Ground-state phase diagram of the Ising model on the stacked kagome lattice

The infinite stacked kagome lattice consists of the integer points (x, y, z) with x and y not both even, with metric R² = x² + xy + y² + z². Each site has a spin σ = ±1, and H = Σ J σᵢσⱼ, counting each pair once, with couplings labelled by symmetry class.

class | R² | example | pairs per site
1 | 1 | (1,0,0) to (0,1,0), Δz = 0 | 2
1′ | 1 | (1,0,0) to (1,0,1), Δz = ±1 | 1
2 | 2 | (0,1,0) to (1,0,1) | 4
3 | 3 | (−1,0,0) to (0,1,0) | 2

Bound the ground-state energy per site, E₀, for all real J₁, J₁′, J₂ and J₃.

With spatial averages C = ⟨σᵢσⱼ⟩, the energy per site is E = 2J₁C₁ + J₁′C₁′ + 4J₂C₂ + 2J₃C₃. An inequality that holds in every state of a small cluster can be averaged over all the cluster's symmetry images. That makes it a linear constraint on these moments in any configuration, periodic or not. Below, a, b, c, … are the values on a cluster's sites, in order, and brackets give the classes of their pairs.

On the triangle a (1,0,0), b (−1,1,0), c (0,1,0) [ac, bc in class 1; ab in 3], ⟨(a+b−c)²⟩ = 3 − 4C₁ + 2C₃ ≥ 1, as the sum is odd, so L₁ = 1 − 2C₁ + C₃ ≥ 0.
On the right triangle a (1,0,0), b (0,1,0), c (1,0,1) [ab in 1; ac in 1′; bc in 2], (b+c−a)² ≥ 1 gives L₂ = 1 − C₁ − C₁′ + C₂ ≥ 0.
On the sites of L₂, (a−b+c)² ≥ 1 gives L₃ = 1 − C₁ + C₁′ − C₂ ≥ 0.
On (1,0,0), (−1,1,0), (0,1,1) [ac, bc in 2; ab in 3], (a+b−c)² ≥ 1 gives L₄ = 1 − 2C₂ + C₃ ≥ 0.
On (1,−1,0), (−1,0,0), (0,1,0) [all pairs in class 3], (a+b+c)² ≥ 1 gives L₅ = 1 + 3C₃ ≥ 0.
On the sites of L₄, (a+b+c)² ≥ 1 gives L₆ = 1 + 2C₂ + C₃ ≥ 0.
On (1,0,0), (0,1,0), (1,1,1) [ab in 1; ac, bc in 2], (a+b−c)² ≥ 1 gives L₇ = 1 + C₁ − 2C₂ ≥ 0.
On the sites of L₇, (a+b+c)² ≥ 1 gives L₈ = 1 + C₁ + 2C₂ ≥ 0.
On (1,0,0), (0,1,0), (1,1,0) [all pairs in class 1], (a+b+c)² ≥ 1 gives L₉ = 1 + 3C₁ ≥ 0.
On a (1,0,0), b (0,1,0), c (1,1,0), d (1,0,1), e (0,1,1) [ab, ac, bc, de in 1; ad, be in 1′; ae, bd, cd, ce in 2], ⟨(a+b+c−d−e)²⟩ = 5 + 8C₁ − 4C₁′ − 8C₂ ≥ 1, so L₁₀ = 1 + 2C₁ − C₁′ − 2C₂ ≥ 0.
On the sites of L₁₀, ⟨(a+b+c+d+e)²⟩ = 5 + 8C₁ + 4C₁′ + 8C₂ ≥ 1, so L₁₁ = 1 + 2C₁ + C₁′ + 2C₂ ≥ 0.
On a (0,−1,0), b (1,−1,0), c (−1,0,0), d (1,0,0), e (−1,1,0), f (0,1,0), g (0,−1,1), k (1,−1,1), l (−1,0,1), m (1,0,1), o (−1,1,1), p (0,1,1), add these lines, whose means follow the arrows:
  −4(ab + ac + bd + ce + df + ef + gk + gl + km + lo + mp + op) → −48C₁
  −4(ag + bk + cl + dm + eo + fp) → −24C₁′
  4(ak + al + bg + bm + cg + co + dk + dp + el + ep + fm + fo) → 48C₂
  3(ad + ae + bc + bf + cf + de + gm + go + kl + kp + lp + mo) → 36C₃
Over 2¹² states the least sum is −36, so L₁₂ = 3 − 4C₁ − 2C₁′ + 4C₂ + 3C₃ ≥ 0.
On the sites of L₁₂, add:
  −4(ab + ac + bd + ce + df + ef + gk + gl + km + lo + mp + op) → −48C₁
  4(ag + bk + cl + dm + eo + fp) → 24C₁′
  −4(ak + al + bg + bm + cg + co + dk + dp + el + ep + fm + fo) → −48C₂
  3(ad + ae + bc + bf + cf + de + gm + go + kl + kp + lp + mo) → 36C₃
Over 2¹² states the least sum is −36, so L₁₃ = 3 − 4C₁ + 2C₁′ − 4C₂ + 3C₃ ≥ 0.

These, with the obvious 1 − C₃ ≥ 0, enclose a polytope with 14 vertices. As E is linear, its least value at a vertex bounds E₀ from below.

vertex | k with Lₖ = 0 | C₁ | C₁′ | C₂ | C₃ | E
I | 1, 2, 3, 4, 7, 10, 13 | 1 | 1 | 1 | 1 | 2J₁ + J₁′ + 4J₂ + 2J₃
II | 2, 5, 6, 8, 9, 10, 12 | −1/3 | 1 | −1/3 | −1/3 | (3J₁′ − 2J₁ − 4J₂ − 2J₃)/3
III | 1, 2, 3, 6, 8, 11, 12 | 1 | −1 | −1 | 1 | 2J₁ − J₁′ − 4J₂ + 2J₃
IV | 1, 2, 4, 5, 10, 12 | 1/3 | 1 | 1/3 | −1/3 | (2J₁ + 3J₁′ + 4J₂ − 2J₃)/3
V | 1, 5, 6, 12 | 1/3 | −1/3 | −1/3 | −1/3 | (2J₁ − J₁′ − 4J₂ − 2J₃)/3
VI | 1, 3, 5, 6, 11, 13 | 1/3 | −1 | −1/3 | −1/3 | (2J₁ − 3J₁′ − 4J₂ − 2J₃)/3
VII | 5, 6, 8, 9, 11 | −1/3 | 1/3 | −1/3 | −1/3 | (J₁′ − 2J₁ − 4J₂ − 2J₃)/3
VIII | 4, 5, 7, 9, 10 | −1/3 | −1/3 | 1/3 | −1/3 | (4J₂ − 2J₁ − J₁′ − 2J₃)/3
IX | 3, 4, 5, 7, 9, 11, 13 | −1/3 | −1 | 1/3 | −1/3 | (4J₂ − 2J₁ − 3J₁′ − 2J₃)/3
X | 2, 8, 9, 10 | −1/3 | 1 | −1/3 | 1 | (3J₁′ + 6J₃ − 2J₁ − 4J₂)/3
XI | 7, 9, 10 | −1/3 | −1/3 | 1/3 | 1 | (4J₂ + 6J₃ − 2J₁ − J₁′)/3
XII | 1, 4, 5, 13 | 1/3 | 1/3 | 1/3 | −1/3 | (2J₁ + J₁′ + 4J₂ − 2J₃)/3
XIII | 8, 9, 11 | −1/3 | 1/3 | −1/3 | 1 | (J₁′ + 6J₃ − 2J₁ − 4J₂)/3
XIV | 3, 7, 9, 11 | −1/3 | −1 | 1/3 | 1 | (4J₂ + 6J₃ − 2J₁ − 3J₁′)/3

Periodic structures realize these:
I: σ = +1 everywhere.
II: σ = +1 only where x + y ≡ 0 mod 2 (3-site cell).
III: σ = −1 only where z ≡ 0 mod 2 (6-site cell).
IV: σ = +1 only where y ≡ 1 mod 4 (6-site cell).
V: σ = +1 only where y + 2z ≡ 1 mod 4 (6-site cell).
VI: σ = −1 only where y + 2z ≡ 0, 3 mod 4 (6-site cell).
VII: σ = −1 only at (1,0,0), (0,1,0), (0,1,1), with periods (2,0,0), (0,2,0), (0,0,2) (6-site cell).
VIII: σ = +1 only at (0,1,0), (1,1,1), with periods (2,0,0), (0,2,0), (0,0,2) (6-site cell).
IX: σ = −1 only where x + z ≡ 0 mod 2 (6-site cell).
X: σ = +1 only where x − y ≡ 0 mod 3 (9-site cell).
XI: σ = −1 only where x − y + z ≡ 0 mod 3 (9-site cell).
XII: σ = −1 only at (1,0,0), (0,1,0), (1,1,0), (0,1,1), (1,1,1), (1,2,1), with periods (2,0,0), (0,0,2), (−2,4,0) (12-site cell).
XIII: σ = −1 only where 2x − 2y + 3z ≡ 0, 1, 3 mod 6 (18-site cell).
XIV: σ = −1 only where 2x − 2y + 3z ≡ 0, 1, 2 mod 6 (18-site cell).

As all 14 are realized, the bound is always exact. A realized vertex is a ground state wherever no adjacent vertex (in brackets) is lower, for example:
XII: 2J₁ + J₁′ + 4J₂ + 4J₃ ≥ 0 (I), J₁′ ≥ 0 (IV), J₁′ + 2J₂ ≤ 0 (VI), J₁ + J₁′ ≤ 0 (IX).
XIII: 2J₁ ≥ J₁′ + 2J₂ (III), J₃ ≤ 0 (VII), J₁′ ≥ 0 (X), 2J₂ ≥ J₁′ (XIV).
XIV: 4J₁ + 3J₁′ + 4J₂ ≥ 0 (I), J₁ ≥ 2J₂ (III), J₃ ≤ 0 (IX), J₁′ ≥ 0 (XI), J₁′ ≥ 2J₂ (XIII).

The last table starts from the box in which each moment has its own range, and admits the Lₖ by cluster size. It counts the region's vertices and those that a structure realizes. The searches whose results were kept took 1 s.

inequalities | vertices | realized | relative volume
none | 16 | 2 | 11.0
up to 3 sites | 14 | 8 | 1.34
up to 5 sites | 14 | 12 | 1.02
up to 12 sites | 14 | 14 | 1.00